Bottom of the lowest band, from local energies, in a hexagonal lattice with plane group p3

A particle in the infinite continuum has H = −∇² + V, where

V = 0.4 C₁ + 0.4 C₂ − 0.2 C₃ + 0.2 C₄
C₁ = cos x + cos y + cos(x − y)
C₂ = sin x − sin y − sin(x − y)
C₃ = sin(2x − y) − sin(x − 2y) − sin(x + y)
C₄ = sin 2x − sin 2y − sin(2x − 2y)

The coordinates are the phases bᵢ·r of the cell's reciprocal basis, so ∇² = ∂x² + ∂x∂y + ∂y², with energies in units of ħ²b₁²/2m. Reciprocal vectors G = (h, j) have integer entries, and |G|² = h² + hj + j². Bound the least energy E₀, which is measured from V's mean.

Bounds are rounded outwards (lower ones down, upper ones up). Percentages come from the printed numbers.

Term by term V ≥ −(0.4×3 + 0.4×3 + 0.2×3 + 0.2×3) = −3.6, and subdividing the cell proves V ≥ v = −1.3. To improve on E₀ ≥ −1.3, write H = (∇ + ∇S)†·(∇ + ∇S) + ε, with S real and periodic. Here ε = V + ∇²S − |∇S|² is the local energy of exp(−S). The first term is nonnegative and annihilates exp(−S), so min ε ≤ E₀ ≤ max ε (Barta).

Build S from C₁, C₂, C₃ and C₄. Each symmetrized wave C below has −∇²C = tC, so its coefficient in ∇Cᵢ·∇Cⱼ is that in CᵢCⱼ times (tᵢ + tⱼ − t)/2.

wave | t | size at most
C₁ | 1 | 3
C₂ | 1 | 3
C₃ | 3 | 3
C₄ | 4 | 3
C₅ = cos(2x − y) + cos(x − 2y) + cos(x + y) | 3 | 3
C₆ = cos 2x + cos 2y + cos(2x − 2y) | 4 | 3
C₇ = cos(3x − y) + cos(2x − 3y) + cos(x + 2y) | 7 | 3
C₈ = sin(3x − y) − sin(2x − 3y) − sin(x + 2y) | 7 | 3
C₉ = cos(3x − 2y) + cos(2x + y) + cos(x − 3y) | 7 | 3
C₁₀ = sin(3x − 2y) − sin(2x + y) − sin(x − 3y) | 7 | 3
C₁₁ = cos 3x + cos 3y + cos(3x − 3y) | 9 | 3
C₁₂ = sin 3x − sin 3y − sin(3x − 3y) | 9 | 3
C₁₃ = cos(4x − 2y) + cos(2x − 4y) + cos(2x + 2y) | 12 | 3
C₁₄ = cos(4x − y) + cos(3x − 4y) + cos(x + 3y) | 13 | 3
C₁₅ = cos(4x − 3y) + cos(3x + y) + cos(x − 4y) | 13 | 3
C₁₆ = cos 4x + cos 4y + cos(4x − 4y) | 16 | 3

C₁² = 3/2 + C₁ + C₅ + (1/2) C₆, so |∇C₁|² = 3/2 + (1/2) C₁ − (1/2) C₅ − (1/2) C₆
C₁C₂ = −C₂ + (1/2) C₄, so ∇C₁·∇C₂ = −(1/2) C₂ − (1/2) C₄
C₁C₃ = (1/2) C₈ + (1/2) C₁₀, so ∇C₁·∇C₃ = −(3/4) C₈ − (3/4) C₁₀
C₁C₄ = (1/2) C₂ + (1/2) C₈ − (1/2) C₁₀ + (1/2) C₁₂, so ∇C₁·∇C₄ = C₂ − (1/2) C₈ + (1/2) C₁₀ − C₁₂
C₂² = 3/2 − C₁ + C₅ − (1/2) C₆, so |∇C₂|² = 3/2 − (1/2) C₁ − (1/2) C₅ + (1/2) C₆
C₂C₃ = −(1/2) C₇ + (1/2) C₉, so ∇C₂·∇C₃ = (3/4) C₇ − (3/4) C₉
C₂C₄ = (1/2) C₁ − C₅ + (1/2) C₇ + (1/2) C₉ − (1/2) C₁₁, so ∇C₂·∇C₄ = C₁ − C₅ − (1/2) C₇ − (1/2) C₉ + C₁₁
C₃² = 3/2 − C₅ + C₁₁ − (1/2) C₁₃, so |∇C₃|² = 9/2 − (3/2) C₅ − (3/2) C₁₁ + (3/2) C₁₃
C₃C₄ = −(1/2) C₇ + (1/2) C₉ − (1/2) C₁₄ + (1/2) C₁₅, so ∇C₃·∇C₄ = (3/2) C₁₄ − (3/2) C₁₅
C₄² = 3/2 − C₆ + C₁₃ − (1/2) C₁₆, so |∇C₄|² = 6 − 2 C₆ − 2 C₁₃ + 2 C₁₆

For S = s₁C₁ + s₂C₂ + s₃C₃ + s₄C₄, ε has mean −1.5 s₁² − 1.5 s₂² − 4.5 s₃² − 6 s₄², and its terms include C₁ times 0.4 − s₁ − 0.5 s₁² + 0.5 s₂² − 2 s₂s₄, C₂ times 0.4 − s₂ + s₁s₂ − 2 s₁s₄, C₃ times −0.2 − 3 s₃ and C₄ times 0.2 − 4 s₄ + s₁s₂.

The coefficients 0.4, 0.4, −1/15 and 0.05 would make ∇²S cancel V. Tuned for a term-by-term estimate, S = 0.33 C₁ + 0.11 C₂ − 0.066 C₃ + 0.059 C₄ gives
ε = −0.221988 + 0.00862 C₁ + 0.28736 C₂ − 0.002 C₃ + 0.0003 C₄ + 0.080014 C₅ + 0.055362 C₆ + 0.01738 C₇ − 0.0132 C₈ − 0.0044 C₉ − 0.05214 C₁₀ − 0.006446 C₁₁ + 0.03894 C₁₂ + 0.000428 C₁₃ + 0.011682 C₁₄ − 0.011682 C₁₅ − 0.006962 C₁₆.
The waves add up to at most 1.7908 in size, so E₀ ≥ −2.013, which is no better than v.

Tuned for the true minimum, S = 0.24 C₁ + 0.26 C₂ − 0.049 C₃ + 0.049 C₄ gives
ε = −0.2130105 + 0.13952 C₁ + 0.17888 C₂ − 0.053 C₃ + 0.0664 C₄ + 0.0916815 C₅ − 0.000198 C₆ + 0.03185 C₇ − 0.00588 C₈ − 0.00637 C₉ − 0.0294 C₁₀ − 0.0218785 C₁₁ + 0.02352 C₁₂ + 0.0012005 C₁₃ + 0.007203 C₁₄ − 0.007203 C₁₅ − 0.004802 C₁₆.
Subdivision proves −0.597 ≤ ε ≤ 0.49 everywhere.

Since min ε is concave in S, it can be maximized numerically, and then proved by subdivision. The listed waves join S in order of their terms' sizes in the last ε above. The shortfall is measured from the upper end of −0.4795 ≤ E₀ ≤ −0.4794, which Ritz's method and a Schur complement give in 445 fully symmetric functions (the ground state is positive, so it has that symmetry).

waves in S | rounded coefficients of C₁, C₂, C₃, C₄ | E₀ ≥ | relative shortfall | time
C₁, C₂, C₃ and C₄ | 0.24, 0.26, −0.048, 0.049 | −0.596 | 24% | 35 ms
+ C₅, C₇ | 0.24, 0.34, −0.054, 0.044 | −0.547 | 14% | 50 ms
+ C₁₀, C₁₁, C₁₂ | 0.27, 0.35, −0.055, 0.053 | −0.527 | 9.9% | 51 ms
+ C₆, C₈, C₉, C₁₃, C₁₄, C₁₅, C₁₆ | 0.29, 0.38, −0.058, 0.061 | −0.502 | 4.7% | 0.1 s
+ 16 more from the previous row's ε | 0.31, 0.38, −0.061, 0.069 | −0.491 | 2.4% | 0.6 s

Add one wave to C₁, C₂, C₃ and C₄ and optimize again, for six of the twelve others. C₅ with a rounded coefficient of 0.024 gives E₀ ≥ −0.569 (removing 23% of the shortfall), C₇ with 0.0052 gives −0.578 (15%), C₁₀ with −0.0017 gives −0.592 (3.4%), C₁₁ with −0.00085 gives −0.593 (2.6%), C₁₂ with 0.0012 gives −0.592 (3.4%) and C₁₄ with −0.00033 gives −0.592 (3.4%).

Second-order perturbation theory gives −0.4²×(3/2)/1 − 0.4²×(3/2)/1 − 0.2²×(3/2)/3 − 0.2²×(3/2)/4 ≈ −0.5150, which is provably too low, by about 7.4% of |E₀|.